Band bottom of a square array of dots and antidots with plane group p4mm

A particle in the infinite continuum has H = −∇²/(4π²) + V. The cell is spanned by perpendicular vectors of length 1. With centres in fractional coordinates, V = 2.5 in a disc of radius 0.08 centred at (0, 0); V = −2.5 in discs of radius 0.17 centred at (1/4, 1/2), (1/2, 1/4), (1/2, 3/4) and (3/4, 1/2); and V = 0 elsewhere. Bound its least energy E₀.

Bounds are rounded outwards (lower ones down, upper ones up), and each term in a sum's upper bound is rounded up. Percentage widths come from the printed numbers.

The discs fill f = π×0.08² ≈ 0.02011 and 4×π×0.17² ≈ 0.3632 of the cell. So ⟨V⟩ ≈ −0.8577, its variance is σ² ≈ 1.660, and −2.5 ≤ E₀ ≤ −0.857. Wave vectors are listed in the reciprocal basis, so exp(2πi G·r) is periodic for integers G = (h, j), and |G|² = h² + j². The ground state is periodic, and every wave but the constant has kinetic energy t = |G|² ≥ 1. Temple's bound fails, since 1 − 2.5 doesn't exceed ⟨V⟩. Capping all those t at 1 lowers H to 1 + V minus the projector on the constant. So E is a lower bound if 1 + V − E is positive, with harmonic mean at least 1. At E = −1.961 that mean is 1/(0.02011/5.461 + 0.3632/0.461 + 0.61669/2.961) ≈ 1.0002.

The Fourier coefficients are V(G) = Σ V f F S, where F = 2J₁(x)/x at x = 2π|G| × radius, and S is the mean of exp(−2πi G·r) over the centres. Let w sum |V(G)|² over a set of equivalent G, so that by Parseval the w total σ². Off the constant, H ≥ t − 2.5, so by the Schur complement any E below −1.5 with Σ w/(t − 2.5 − E) ≤ ⟨V⟩ − E is a lower bound. Try E = −2.156, with F and w calculated from unrounded values:

G | count | t | x | F | S | w | w/(t − 0.344) ≤
(1, 0) | 4 | 1 | 0.50, 1.07 | 0.969, 0.864 | 1, −0.5 | 0.77764 | 1.1855
(1, 1) | 4 | 2 | 0.71, 1.51 | 0.938, 0.741 | 1, 0 | 0.00889 | 0.0054
(2, 0) | 4 | 4 | 1.01, 2.14 | 0.879, 0.528 | 1, 0 | 0.00781 | 0.0022
(2, 1) | 8 | 5 | 1.12, 2.39 | 0.850, 0.438 | 1, 0.5 | 0.1945 | 0.0418
(2, 2) | 4 | 8 | 1.42, 3.02 | 0.768, 0.219 | 1, −1 | 0.2258 | 0.0295
(3, 0) | 4 | 9 | 1.51, 3.20 | 0.741, 0.162 | 1, −0.5 | 0.0491 | 0.0057
(3, 1) | 8 | 10 | 1.59, 3.38 | 0.716, 0.112 | 1, 0 | 0.0104 | 0.0011
(3, 2) | 8 | 13 | 1.81, 3.85 | 0.642, −0.004 | 1, 0.5 | 0.00931 | 0.0008

The remaining 0.377, or 23% of σ², has t ≥ 16 and adds at most 0.0241. The total, 1.2961, is under ⟨V⟩ − E ≥ 1.2983, so E₀ ≥ −2.156, which is worse than −1.961.

Now keep all waves below t = Λ, and write [g] for a function's matrix in them. Schur's bound subtracts ([V²] − [V]²)/(Λ − 2.5 − E) from [V]. Capping the kinetic energy at Λ replaces [V] by [1/(Λ + V − E)]⁻¹ − Λ + E, since a positive g is at least [1/g]⁻¹. Either way, E is a lower bound if t plus that matrix has no eigenvalue below E.

waves | Λ | Ritz (upper) | Schur | capped | width/(⟨V⟩ − E₀) | time
1 | 1 | −0.85 | −2.51 | −1.97 | 184% | 5 ms
9 | 4 | −1.35 | −1.74 | −1.62 | 44% | 5 ms
21 | 8 | −1.41 | −1.55 | −1.52 | 18% | 6 ms
69 | 25 | −1.461 | −1.480 | −1.479 | 3.0% | 14 ms
193 | 64 | −1.4663 | −1.4711 | −1.4710 | 0.77% | 61 ms
593 | 193 | −1.46780 | −1.46867 | −1.46867 | 0.14% | 0.9 s

So −1.46867 ≤ E₀ ≤ −1.46780. The table's percentages take ⟨V⟩ − E₀ as 0.6101. From 69 waves on, the width falls about as Λ^−1.5. The Ritz state has kinetic energy 0.36, and 0.034% and 73% of its weight in the two sets of discs, which fill 2.0% and 36%.

Second-order perturbation theory has Σw/t ≈ 0.7776 + 0.0044 + 0.0020 + 0.0389 + 0.0282 + 0.0055 + 0.0010 + 0.0007, plus at most 0.0236. Its energy, in [−1.740, −1.716], is provably too low.

At other strengths:

V scaled by | ⟨V⟩ | capped, one wave | E₀ from 193 waves
−1 | 0.858 | −1.530 | [0.1824, 0.1850]
0.25 | −0.214 | −0.321 | [−0.2662, −0.2658]
1 | −0.858 | −1.961 | [−1.4710, −1.4663]
4 | −3.431 | −9.387 | [−7.817, −7.766]